The hyperfine ground state of a trapped electron with 42 nuclei

A spin 1/2, S₁, has H = Σ A S₁·I (model values, MHz) with 6 × ¹⁹F (I = 1/2, A = 40), 8 × ²³Na (I = 3/2, A = 24), 8 × ³⁹K (I = 3/2, A = 10), 8 × ¹⁹F (I = 1/2, A = 8) and 12 × ³⁵Cl (I = 3/2, A = 3). Bound the lowest energy E₀.

Bounds are rounded outwards (lower ones down, upper ones up), term by term in the sums for δ. Errors come from the printed bounds.

E₀ is at least the sum of the minima of H's parts, and for spins a ≤ b a dot product lies between −a(b+1) and ab. Nucleus by nucleus, E₀ ≥ −6×40×(1/2)×(1/2 + 1) − 8×24×(1/2)×(3/2 + 1) − 8×10×(1/2)×(3/2 + 1) − 8×8×(1/2)×(1/2 + 1) − 12×3×(1/2)×(3/2 + 1) = −613.

Call the groups' total spins S₂ to S₆. A star of bonds has no sign problem, so by Perron–Frobenius the ground state has each at its largest size, K = 6×1/2 = 3 for S₂, 8×3/2 = 12 for S₃, 8×3/2 = 12 for S₄, 8×1/2 = 4 for S₅ and 12×3/2 = 18 for S₆. Lieb–Mattis gives its total spin, S = |3 + 12 + 12 + 4 + 18 − 1/2| = 97/2. The collinear state gives E₀ ≤ −(1/2)×(40×3 + 24×12 + 10×12 + 8×4 + 3×18) = −307, and group by group E₀ ≥ −40×(1/2)×(3 + 1) − 24×(1/2)×(12 + 1) − 10×(1/2)×(12 + 1) − 8×(1/2)×(4 + 1) − 3×(1/2)×(18 + 1) = −349.5.

Slice the couplings into nested layers, each with one coupling to a sum of spins S(…):
  16 S₁·S₂ ≥ −16×(1/2)×(3 + 1) = −32
  14 S₁·S(2,3) ≥ −14×(1/2)×(15 + 1) = −112
  2 S₁·S(2,3,4) ≥ −2×(1/2)×(27 + 1) = −28
  5 S₁·S(2,3,4,5) ≥ −5×(1/2)×(31 + 1) = −80
  3 S₁·S(2…6) ≥ −3×(1/2)×(49 + 1) = −75
So E₀ ≥ −327.

For spin 1/2 and A > 0 the ground state has every group up and the central spin down, mixed with single flip-flops. Its energy is −ΣAK/2 − δ, where the secular equation reads δ = Σ A²K/(2ΣAK + 2δ − A). Here 2ΣAK = 1228 and A²K = 40²×3 = 4800, 24²×12 = 6912, 10²×12 = 1200, 8²×4 = 256, 3²×18 = 162. The right side falls with δ, so upper and lower bounds alternate, starting from half the largest A:
  δ ≤ 20 gives δ ≥ 4800/1228 + 6912/1244 + 1200/1258 + 256/1260 + 162/1265 ≥ 3.9 + 5.55 + 0.95 + 0.2 + 0.12 = 10.72
  δ ≥ 10.72 gives δ ≤ 4800/1209.44 + 6912/1225.44 + 1200/1239.44 + 256/1241.44 + 162/1246.44 ≤ 3.97 + 5.65 + 0.97 + 0.21 + 0.13 = 10.93
  δ ≤ 10.93 gives δ ≥ 4800/1209.86 + 6912/1225.86 + 1200/1239.86 + 256/1241.86 + 162/1246.86 ≥ 3.967 + 5.638 + 0.967 + 0.206 + 0.129 = 10.907
  δ ≥ 10.907 gives δ ≤ 4800/1209.814 + 6912/1225.814 + 1200/1239.814 + 256/1241.814 + 162/1246.814 ≤ 3.968 + 5.639 + 0.968 + 0.207 + 0.13 = 10.912
So E₀ ≥ −(1228/4 + 10.912) = −317.912, and E₀ ≤ −317.907.

From above, couple spins of sizes a and b to c (a ⊗ b → c), step by step. In a coupled state Sᵢ acts as gᵢS(X) (projection theorem), with g = 1 at first. Joining X to Y adds the energy G times the product S(X)·S(Y), where G = Σ A gᵢgⱼ over the bonds between them:
  Align S(2,3,4) to 27: g = 1/9 for spin 3 and 4/9 for spin 12.
  Align S(5,6) to 22: g = 2/11 for spin 4 and 9/11 for spin 18.
  S₁ with S(2,3,4), 1/2 ⊗ 27 → 53/2: product (728.75 − 0.75 − 756)/2 = −14, G = 40×(1/9) + 24×(4/9) + 10×(4/9) = 176/9, energy −2464/9; g scales by (0.75 − 14)/728.75 = −1/55 and 56/55.
  S(1,2,3,4) with S(5,6), 53/2 ⊗ 22 → 97/2: product (2400.75 − 728.75 − 506)/2 = 583, G = 8×(−1/55)×(2/11) + 3×(−1/55)×(9/11) = −43/605, energy −2279/55.
So E₀ ≤ −2464/9 − 2279/55 < −315.21, with S = 97/2.

Diagonalizing 6 states certifies −317.9102 ≤ E₀ ≤ −317.9101 MHz. Measured from the upper end, and relative to the 10.9101 that it gains below the collinear state, the errors are 2705% for nuclei, 290% for groups, 83% for layers, 0.017% for δ's lower bound on E₀ and 25% for the coupled state. At total Sᶻ = 97/2, ⟨Sᶻ⟩ ≈ −0.482 for S₁, 2.994 for S₂, 11.991 for S₃, 11.998 for S₄, 4.000 for S₅ and 18.000 for S₆, which add up to it apart from rounding.